A stack of two layers of electrons and holes

Fermions with the Coulomb interaction fill parallel planes, each with density 1/(πr_s²) and a neutralizing background in that plane, with no tunnelling. In Hartree units, we bound the ground-state energy per particle, ε, for d = 0.4, 1 and 2.

Layer | Height z | Charge | r_s | Flavours | Principal masses
1 | 0 | −1 | 0.6 | 2 | 5, 25
2 | d | 1 | 1.5 | 6 | 1

Bounds on ε are rounded outwards (lower ones down, upper ones up). Gaps and the trial's gain come from the printed numbers.

A layer with ν flavours has kinetic energy at least t = 1/(ν m r_s²), and its Fermi sea has the exchange energy −8/(3π√ν r_s), with m the masses' geometric mean and exchange reduced by the ellipse. From above, each layer is independently a sea, a polarized sea or a crystal (a polarized determinant of Gaussians on a triangular lattice). Let x be its share of the particles.

Layer | Share x | t | Exchange | Best state | Kinetic | Potential
1 | 25/29 | 0.124 | −0.961 | polarized | 0.248 | −1.359
2 | 4/29 | 0.0741 | −0.231 | sea | 0.0741 | −0.231
So Σxt = 0.117 and ε ≤ −0.97.

From below (Onsager, Lieb–Narnhofer), smear each charge of layer i, and its background, over a ball of radius Rᵢ, and let zᵢⱼ be the layers' distances. By Newton's theorem that can only lower repulsion, and leaves attraction alone if Rᵢ + Rⱼ ≤ zᵢⱼ. The smeared energy is positive, once the self-energies 3x/(5R) are added. A sheet's potential is −2πn|z|, so unsmearing the backgrounds costs xᵢ⟨|zᵢⱼ + h − h′| − zᵢⱼ⟩/r_s,j² for each ordered pair of layers, h and h′ being heights in their balls. Within a layer that's 18xR/(35r_s²). For hollow shells 3/5 and 18/35 become 1/2 and 2/3.

d = 0.4 | 1 | 2
R | 0.278 | 0.122
R/r_s | 0.46 | 0.081
self-energy | 1.861 | 0.678
own background | 0.342 | 0.004
Opposite charges about touch for 1–2 (0.278 + 0.122 ≤ 0.4). No two layers' balls overlap. So ε ≥ 0.117 − 2.539 − 0.346, which certifies −2.77.

d = 1 | 1 | 2
R | 0.56 | 0.44
R/r_s | 0.93 | 0.29
self-energy | 0.924 | 0.188
own background | 0.690 | 0.014
Opposite charges about touch for 1–2 (0.56 + 0.44 ≤ 1). No two layers' balls overlap. So ε ≥ 0.117 − 1.112 − 0.704, which certifies −1.70.

d = 2 | 1 | 2
R | 0.64 | 1.36
R/r_s | 1.1 | 0.91
self-energy | 0.808 | 0.061
own background | 0.788 | 0.043
Opposite charges about touch for 1–2 (0.64 + 1.36 ≤ 2). No two layers' balls overlap. So ε ≥ 0.117 − 0.869 − 0.831, which certifies −1.59.

ε ≥ | d = 0.4 | d = 1 | d = 2
equal shells | −2.72 (R = 0.2) | −1.71 (R = 0.5) | −1.70 (R = 0.55)
unequal shells | −2.45 | −1.71 | −1.65
unequal balls | −2.77 | −1.70 | −1.59
best gap/1.09, the trial's gain over Σxt | 136% | 67% | 57%